Boundary terms in a cluster bound for the extended Hubbard model on the cross-linked ladder at n = 1

Spin-½ electrons move on an infinite one-dimensional lattice with sites A and B in each cell. Each cell's bonds, with the far end's cell offset in brackets, are of three types:
  α (legs): A–A(1), B–B(1), with t = 1, V = 1.5
  β (rungs): A–B, with t = 0.7, V = 1.05
  γ (diagonals): A–B(1), B–A(1), with t = −0.5, V = 0.75
Each site has five bonds.

  H = Σ_bonds [−t T_ij + V q_i q_j] + Σ_sites (U/2) q_i²,

with T_ij = Σ_σ (c†_iσ c_jσ + h.c.) and q_i = n_i − 1. Here U = 4. There is n = 1 electron per site, and e is the ground-state energy per site.

Take the cluster A0 B0 A1 B1 A2, with sites numbered 1 to 5 in that order. Sites are named by position, so B1 is site B of cell 1. Which equalities between the means of equivalent operators raise its lower bound on e most, starting from equal weights?

Bounds are rounded outwards (lower ones down, upper ones up). Gaps and percentages come from the printed numbers.

Averaging a ground state over the lattice's symmetries keeps its energy and gives equivalent terms equal means. All sites are equivalent. So if a cluster operator h has the same total coefficient, for each type of term, as one cell of H − μ Σ q_i, then 2e = ⟨h⟩, which is at least the lowest level λ of h over all sectors of particle number and Sᶻ. Each bound has its own best μ, and a cluster's means refer to a mixture of the lowest states of h with the right density. The cluster has the bonds α 13 24 35, β 12 34, γ 14 23 45. Equal weights give
  h = −(2/3)(T_13 + T_24 + T_35) − 0.35(T_12 + T_34) + (1/3)(T_14 + T_23 + T_45) + 0.8(q_1² + q_2² + q_3² + q_4² + q_5²) + (q_1 q_3 + q_2 q_4 + q_3 q_5) + 0.525(q_1 q_2 + q_3 q_4) + 0.5(q_1 q_4 + q_2 q_3 + q_4 q_5) − μ[0.4(q_1 + q_2 + q_3 + q_4 + q_5)],
and e ≥ −1.3261 at μ ≈ 0.00. The largest sector has 100 states. Some of the means that should agree are (uncertified)
  q_1² 0.230, q_2² 0.394, q_3² 0.441, q_4² 0.402, q_5² 0.336;
  T_13 1.081, T_24 1.841, T_35 1.564;
  q_1 q_3 −0.159, q_2 q_4 −0.355, q_3 q_5 −0.282;
  T_12 0.362, T_34 0.205;
  q_1 q_2 −0.032, q_3 q_4 0.026;
  T_14 −0.190, T_23 0.093, T_45 −0.075;
  q_1 q_4 −0.020, q_2 q_3 −0.025, q_4 q_5 −0.053;
  q_1 0.019, q_2 −0.050, q_3 0.036, q_4 0.079, q_5 −0.085.

Upper bounds come from trial states. Uncorrelated sites, filled at random so as to minimize just the on-site terms, have energy 0. A Hartree–Fock state in a doubled cell (local spins up to 0.30, hardly any net spin) gives e ≤ −0.7227. Matrix-product states of bond dimension 16, 40 and 100 give e ≤ −0.7626, −0.7895 and −0.8009. A gap is the distance from a lower bound to −0.8009, relative to the energy 0.8009 gained over the uncorrelated sites.

If operators F and G are equivalent in the lattice, a multiple of F − G may be added to h, and the best one forces ⟨F⟩ = ⟨G⟩. We write S_i for the spin at i, X_ij = Σ_σ (c†_iσ c_jσ + h.c.)(n_i,−σ − ½), Y_ij = Σ_σ (c†_iσ c_jσ + h.c.)(n_i,−σ − n_j,−σ)² and S_ij = ½ c†_i σ c_j + h.c. (σ being the Pauli matrices). For the five types of operator whose means disagree most, among simple ones on up to three orbitals, imposing just the most violated relation gives
  Y_24 − Y_13, with mean 0.908: e ≥ −1.2484;
  T_24 − T_13, with mean 0.760: e ≥ −1.2636;
  q_3² T_24 − q_1² T_24, with mean 0.418: e ≥ −1.2717;
  T_23 − T_14, with mean 0.283: e ≥ −1.3194;
  S_1·S_3 − S_2·S_4, with mean 0.234: e ≥ −1.2864.
Each step below makes such trials and keeps the best, reoptimizing all coefficients. An arrow is a translation, and ~ another symmetry.
step | F | G | their sites | ⟨F⟩, ⟨G⟩ before | both after | lower bound | its rise as a share of the starting gap
1 | Y_24 | Y_13 | B0 B1 ~ A0 A1 | 1.757, 0.849 | 1.315 | −1.2484 | 15%
2 | q_3² T_24 | q_4² T_35 | A1 B0 B1 ~ B1 A1 A2 | 0.666, 0.346 | 0.563 | −1.2355 | 2.5%
3 | q_4 | q_5 | B1 ~ A2 | 0.227, −0.173 | −0.016 | −1.2195 | 3.0%
4 | q_3² T_12 | q_1² T_34 | A1 A0 B0 ~ A0 A1 B1 | 0.330, 0.040 | 0.128 | −1.1923 | 5.2%
5 | T_23 | T_45 | B0 A1 → B1 A2 | 0.061, −0.393 | −0.058 | −1.1808 | 2.2%
6 | q_3² | q_5² | A1 → A2 | 0.396, 0.215 | 0.377 | −1.1441 | 7.0%
7 | S_2·S_45 | S_5·S_23 | B0 B1 A2 ~ A2 B0 A1 | 0.448, 0.206 | 0.222 | −1.1343 | 1.9%
8 | q_2 q_3 | q_4 q_5 | B0 A1 → B1 A2 | −0.009, −0.142 | −0.021 | −1.1193 | 2.9%
9 | X_41 | X_45 | B1 A0 ~ B1 A2 | 0.175, −0.076 | 0.047 | −1.1114 | 1.5%

At step 6 the largest mismatch, 0.312 between Y_24 and Y_35, would have gained 0.0062, against 0.0367 for the one kept. Steps 1, 2, 4, 7 and 9 bring in operators that h did not contain. Rounded to three decimals, the final certificate, at μ = −0.175, adds to h
  0.333(Y_24 − Y_13) + 0.272(q_3² T_24 − q_4² T_35) + 0.149(q_4 − q_5) + 0.342(q_3² T_12 − q_1² T_34) + 0.081(T_23 − T_45) + 0.755(q_3² − q_5²) + 0.097(S_2·S_45 − S_5·S_23) + 0.584(q_2 q_3 − q_4 q_5) + 0.099(X_41 − X_45).
With 0, 1, 2, … electrons the lowest levels are about 9.20, 3.60, 0.08, −1.90, −2.223, −2.223, −2.223, −2.01, −0.42, 4.00, 9.90. The proved minimum gives e ≥ −2.2234/2 = −1.1117. A separate certificate, not shown, has less rounded coefficients, and its own minimum over all particle numbers gives −1.1114.

Optimizing the weights of H's terms imposes 18 relations and gives −1.0756. Whole families, with P_ij = c†_i↑ c†_i↓ c_j↓ c_j↑ + h.c. and R_kij = c†_k↑ c†_k↓ (c_i↓ c_j↑ + c_j↓ c_i↑) + h.c., add to that:
family | more relations | lower bound | share of that gap closed
+ S_k·S_ij | 17 | −1.0620 | 5.0%
+ X_ij | 15 | −1.0660 | 3.5%
+ R_kij | 17 | −1.0687 | 2.5%
+ q_k T_ij | 17 | −1.0689 | 2.4%
+ q_k² T_ij | 17 | −1.0692 | 2.3%
+ q_k² S_i·S_j | 17 | −1.0696 | 2.2%
+ q_k S_i·S_j | 17 | −1.0723 | 1.2%
+ q_i q_j² | 15 | −1.0729 | 1.0%
+ S_i·S_j | 5 | −1.0733 | 0.8%
+ P_ij | 5 | −1.0735 | 0.8%
+ Y_ij | 5 | −1.0740 | 0.6%
+ q_i² q_j² | 5 | −1.0746 | 0.4%
+ q_k q_i q_j | 5 | −1.0751 | 0.2%
+ the families on up to two orbitals together | 50 | −1.0623 | 4.8%
The first eight families' largest mismatches at the optimized weights are S_5·S_34 0.035 against S_4·S_12 −0.062; X_14 0.098 against X_32 0.014; R_312 −0.038 against R_412 −0.099; q_3 T_14 −0.111 against q_4 T_23 −0.170; q_2² T_45 0.004 against q_5² T_23 −0.076; q_3² S_4·S_5 0.014 against q_1² S_2·S_3 −0.023; q_4 S_2·S_5 0.028 against q_3 S_2·S_5 −0.005; q_4 q_5² 0.015 against q_1 q_4² −0.014.

The gap 0.2614 of the bound −1.0623 splits among the terms of H by the difference of their uncertified means:
term | coefficient per site | mean in the bound | in the best trial state | part of the gap
q_i² | 2 | 0.3663 | 0.2992 | −0.134
T_ij on α bonds | −1 | 1.2525 | 1.0491 | 0.203
q_i q_j on α bonds | 1.5 | −0.1908 | −0.1301 | 0.091
T_ij on β bonds | −0.35 | 0.4597 | 0.3574 | 0.036
q_i q_j on β bonds | 0.525 | −0.0119 | −0.0192 | −0.004
T_ij on γ bonds | 0.5 | −0.1069 | −0.0226 | 0.042
q_i q_j on γ bonds | 0.75 | −0.0475 | −0.0115 | 0.027

Result: −1.0620 ≤ e ≤ −0.8009, a gap of 33%. The lower bound comes from adding the family S_k·S_ij, by a separate certificate that is not shown. The best mean-field energy found, −0.7227, is too high by 0.0782 to 0.3393.